Ground-state bootstrap of an anharmonic well in a magnetic field

A spinless particle of unit mass and charge moves in ℝ², with ħ = 1, in a uniform field B = 3 across the plane. H = ½(p − A)² + V, with A = ½B(−y, x) and
  V = 0.5(x² − 1)² + 3y² + 3x²y².
Bound the ground energy E₀ on both sides.

Bounds, including those on trial energies, are rounded outwards (lower ones down, upper ones up). Widths, growth factors and percentages come from the printed numbers, and keep two significant digits.

Expanded,
  H = 0.5p_x² + 0.5p_y² − 1.5xp_y + 1.5yp_x + 0.5x⁴ + 3x²y² + 0.125x² + 4.125y² + 0.5.
Means are averaged over the symmetries (x, y) → (−x, −y); y → −y with complex conjugation. The equations of motion are
  i[H, x] = p_x + 1.5y
  i[H, y] = p_y − 1.5x
  i[H, p_x] = 1.5p_y − 2x³ − 6xy² − 0.25x
  i[H, p_y] = −1.5p_x − 6x²y − 8.25y
and stationarity gives
  O = xy: ⟨xp_y⟩ + ⟨yp_x⟩ − 1.5⟨x²⟩ + 1.5⟨y²⟩ = 0
  O = xp_x: ⟨p_x²⟩ + 1.5⟨xp_y⟩ + 1.5⟨yp_x⟩ − 2⟨x⁴⟩ − 6⟨x²y²⟩ − 0.25⟨x²⟩ = 0
  O = yp_y: ⟨p_y²⟩ − 1.5⟨xp_y⟩ − 1.5⟨yp_x⟩ − 6⟨x²y²⟩ − 8.25⟨y²⟩ = 0
No operator lowers the ground energy, so ⟨O†[H, O]⟩ ≥ 0:
  O = x − iy: −⟨xp_y⟩ + ⟨yp_x⟩ + 1.5⟨x²⟩ + 1.5⟨y²⟩ + 1 ≥ 0
  O = p_x + ip_y: −1.5⟨p_x²⟩ − 1.5⟨p_y²⟩ + 2⟨x³p_y⟩ − 6⟨x²yp_x⟩ + 6⟨xy²p_y⟩ + 0.25⟨xp_y⟩ − 8.25⟨yp_x⟩ + 6⟨x²⟩ + 3⟨y²⟩ + 4.25 ≥ 0
  O = p_x − ip_y: 1.5⟨p_x²⟩ + 1.5⟨p_y²⟩ − 2⟨x³p_y⟩ + 6⟨x²yp_x⟩ − 6⟨xy²p_y⟩ − 0.25⟨xp_y⟩ + 8.25⟨yp_x⟩ + 6⟨x²⟩ + 3⟨y²⟩ + 4.25 ≥ 0
  O = p_x − ix: −⟨p_x²⟩ + 1.5⟨xp_y⟩ − 1.5⟨yp_x⟩ − 2⟨x⁴⟩ − 6⟨x²y²⟩ + 2.75⟨x²⟩ + 3⟨y²⟩ + 0.625 ≥ 0
  O = p_y − iy: −⟨p_y²⟩ + 1.5⟨xp_y⟩ − 1.5⟨yp_x⟩ − 6⟨x²y²⟩ + 3⟨x²⟩ − 8.25⟨y²⟩ + 4.625 ≥ 0
Products of x and p are Weyl-ordered.

The lowest Landau level and V ≥ 0 give E₀ ≥ 1.5. With mixed moments, H equals 1.94 + 3x²y² + Σ v†Gv, where the positive pivots of G's Gaussian elimination show that it is a sum of squares:
  v = (x², 1), G = [0.5, −0.5275; −0.5275, 0.599], pivots ≈ 0.50, 0.042
    v†Gv = 0.5x⁴ − 1.055x² + 0.599
  v = (p_y, ip_x, iy, x), G = [0.5, −0.366, −1.38, −0.75; −0.366, 0.5, 0.75, 0.659; −1.38, 0.75, 4.125, 1.94; −0.75, 0.659, 1.94, 1.18], pivots ≈ 0.50, 0.23, 0.025, 0.0010
    v†Gv = 0.5p_x² + 0.5p_y² − 1.5xp_y + 1.5yp_x + 1.18x² + 4.125y² − 2.039
So E₀ ≥ 1.94.

By themselves, squares O†O with O above weight 2 add nothing, since their leading terms can't cancel. They count in the rows that impose both ⟨O†O⟩ ≥ 0 and ⟨O†[H, O]⟩ ≥ 0. The weights are 1 for x and y and 2 for each momentum. The table has the least and greatest ⟨H⟩ that the constraints allow, for all O up to a weight, from exactly checked semidefinite duals. The width between them is relative to E₀ − min V ≈ 2.57.

constraints | free moments | lower | upper | width | seconds
squares only | 9 | 1.98 | none | — | 0.06
both, weight 2 | 7 | 1.98 | 3.14 | 0.45 | 0.06
both, weight 3 | 15 | 2.5686 | 2.633 | 0.025 | 0.09
both, weight 4 | 24 | 2.572904 | 2.57340 | 1.9×10⁻⁴ | 0.3
both, weight 5 | 39 | 2.57293588 | 2.57293680 | 3.6×10⁻⁷ | 1

A trial state with 46 oscillator states a mode gives E₀ ≤ 2.57293597. With constraints left out at weight 4, each bound's distance from the opposite end of the best interval, [2.57293588, 2.57293597], grows by the factor in brackets:

restriction | lower | upper
momenta appear in no product | 2.542 (×970) | 2.82 (×530)
no product of two momenta | 2.57261 (×10) | 2.5745 (×3.4)
no O above weight 2 mixes variables | 2.559 (×440) | 2.620 (×100)
⟨O†[H, O]⟩ ≥ 0 only to weight 3, stationarity kept | 2.5686 (×140) | 2.633 (×130)
⟨O†O⟩ only to weight 3 | 2.57198 (×30) | 2.589 (×35)

With ⟨H⟩ at most the trial state's energy, the constraints bound other means, beside uncertified values.

mean of | certified at weight 4 | an optimum with squares only
L = xp_y − yp_x | [0.21779, 0.21853] | 1.05
x² + y² | [0.55771, 0.55821] | 1.19
x² − y² | [0.28376, 0.28434] | 0.91
(x² + y²)² | [0.62333, 0.62386] | not fixed

The trial states (x + iy)ᵐ exp(−(x² + y²)/4v) have energies
  m = 0: 0.25/v + 0.5 + 4.25v + 4.5v² ≤ 2.780 at v = 0.2
  m = 1: 0.5/v − 1 + 8.5v + 13.5v² ≤ 3.734 at v = 0.19
At B = 0, weight 4 and a trial state put the ground energy in [2.062381, 2.062450], so the diamagnetic shift is in [0.5104858, 0.5105550]. Keeping the zero-field state adds B²⟨x² + y²⟩/8 ≈ 0.713, which is 40% above the shift's upper bound. In other fields, at weight 4:

B | E₀ | ⟨xp_y − yp_x⟩
1.5 | [2.1998, 2.2011] | [0.1003, 0.1018]
4.5 | [3.10106, 3.10121] | [0.3679, 0.3693]
6 | [3.71677, 3.71774] | [0.5703, 0.5777]